Ground-state energy of soft matter in 8 dimensions with the flat-topped repulsion exp(−(r/1.26)⁶)

Identical classical particles lie in 8 dimensions at mean density 1, with the pair energy v(r) = exp(−(r/1.26)⁶). They may coincide. Bound e₀, the infimum of the energy per particle e over all periodic configurations, with any cell and any number of particles in it.

Bounds are rounded outwards (lower ones down, upper ones up). Unless stated otherwise, gaps come from the printed bounds, and shares of the gap are rounded so that they add up.

Poisson summation gives, for any smooth and rapidly falling radial h,
e = [ĥ(0) − h(0)]/2 + ½ Σ n (v − h)(r) + ½ Σ m ĥ(k),
where n is the mean number of partners at distance r, m ≥ 0 is the Bragg intensity at |k| > 0 (1 for each reciprocal vector of a lattice), and transforms use exp(−2πik·x). The first term is Cohn and Kumar's bound if h ≤ v and ĥ ≥ 0. Numerically v̂(0) = 30.70, and v̂ dips to −0.23 at k = 1.05, so h = v isn't allowed. The E₈ crystal has its first Bragg shell at 1.414, and putting that at the dip would take (1.414/1.05)⁸ = 11 particles per site.

The best trial crystal from a wider scan, and four of its rivals, with each pair on a site costing v(0) = 1. Both v and e use the unrounded r, and e covers all shells, with the tail bounded.
crystal | per site | first three r (n) on other sites | v(r) | e, at most
E₈ | 5 | 1.729 (1200), 2.446 (10800), 2.995 (33600) | 0.00125, <10⁻¹², <10⁻¹² | 2.7498
E₈ | 6 | 1.769 (1440), 2.502 (12960), 3.064 (40320) | 0.000469, <10⁻¹², <10⁻¹² | 2.8379
E₈ | 7 | 1.804 (1680), 2.551 (15120), 3.124 (47040) | 0.000183, <10⁻¹², <10⁻¹² | 3.155
E₈ | 4 | 1.682 (960), 2.378 (8640), 2.913 (26880) | 0.00350, <10⁻¹², <10⁻¹² | 3.181
E₈ | 8 | 1.834 (1920), 2.594 (17280), 3.177 (53760) | 7.41×10⁻⁵, <10⁻¹², <10⁻¹² | 3.572
Thick alternating slabs of two crystals do better: E₈ with 6 per site (volume 0.9 per particle, e ≤ 3.10481) and E₈ with 5 per site (volume 1.01 per particle, e ≤ 2.71318). The lever rule gives them 1/11 and 10/11 of the particles, so e₀ ≤ 2.7488.

A certificate of degree 3. With x = 0.6πr² and y = πk²/0.6, the transform takes x, x², x³ times e⁻ˣ to 4 − y, 20 − 10y + y², 120 − 90y + 18y² − y³ times 0.6^(−4) e⁻ʸ. So
h = (0.995 + 0.129x + 0.00408x² − 0.0085x³) e⁻ˣ has
ĥ = 0.6^(−4) (0.5726 + 0.5952y − 0.14892y² + 0.0085y³) e⁻ʸ.
Interval arithmetic proves h ≤ v and ĥ ≥ 0. It's nearly tight at r = 0 (v = 1.000, h = 0.9950), r = 1.75 (v = 0.0007632, h = 0.0007483) and k = 1.35 (ĥ = 4.3×10⁻⁵). With ĥ(0) = 4.4182 it gives e₀ ≥ 1.7.

Higher degrees, verified in the same way, with the best of five widths. Gaps are relative to the upper bound. The shells (uncertified) are the first with a weight over 0.001 in the relaxed optimum, the cheapest n, m ≥ 0 that obey Poisson's formula to that degree. No configuration need have them.
degree | x/πr² | r (n) | k (m) | lower bound | gap | seconds (for that width)
3 | 0.6 | 0 (2.38), 1.753 (1587) | 1.355 (967) | 1.750 | 36% | 0.02
7 | 0.6 | 0 (3.81), 1.74 (1307), 2.555 (1.93×10⁴) | 1.176 (276), 1.761 (5932) | 2.539 | 7.6% | 0.05
15 | 0.5 | 0 (4.21), 1.739 (1259), 2.467 (1.18×10⁴) | 1.151 (242), 1.633 (2296) | 2.7270 | 0.79% | 0.05
27 | 0.6 | 0 (4.23), 1.739 (1255), 2.46 (1.13×10⁴) | 1.15 (240), 1.627 (2165) | 2.7379 | 0.40% | 0.2
41 | 1 | 0 (4.23), 1.739 (1255), 2.459 (1.13×10⁴) | 1.15 (240), 1.626 (2160) | 2.7384 | 0.38% | 0.3
So 2.7384 ≤ e₀ ≤ 2.7488.

The gap, from unrounded values, shell by shell in the best trial state (within a slab, m is multiplied by its density):
crystal, per site | shell | n or m | share of gap
E₈, 6 | r = 0 | 5 | under 0.1%
E₈, 6 | r = 1.746 | 1440 | 4.0%
E₈, 6 | k = 1.145 | 267 | 0.8%
E₈, 6 | k = 1.62 | 2400 | 0.3%
E₈, 5 | r = 0 | 4 | 0.1%
E₈, 5 | r = 1.732 | 1200 | 43.6%
E₈, 5 | k = 1.155 | 238 | 7.6%
E₈, 5 | k = 1.634 | 2139 | 2.5%
The density difference between the slabs, which is intensity near k = 0, supplies 34.6%. Farther shells supply 6.5%.

The last h also proves e₀ ≥ 3.2384ρ − 0.5 at every density ρ. If no two particles are closer than r₀, h ≤ v is only needed beyond it, and degree 41 gives e ≥ 2.7476 for r₀ = 0.05 and e ≥ 2.7755 for r₀ = 0.1. So no configuration that keeps all particles 0.1 apart can reach e₀.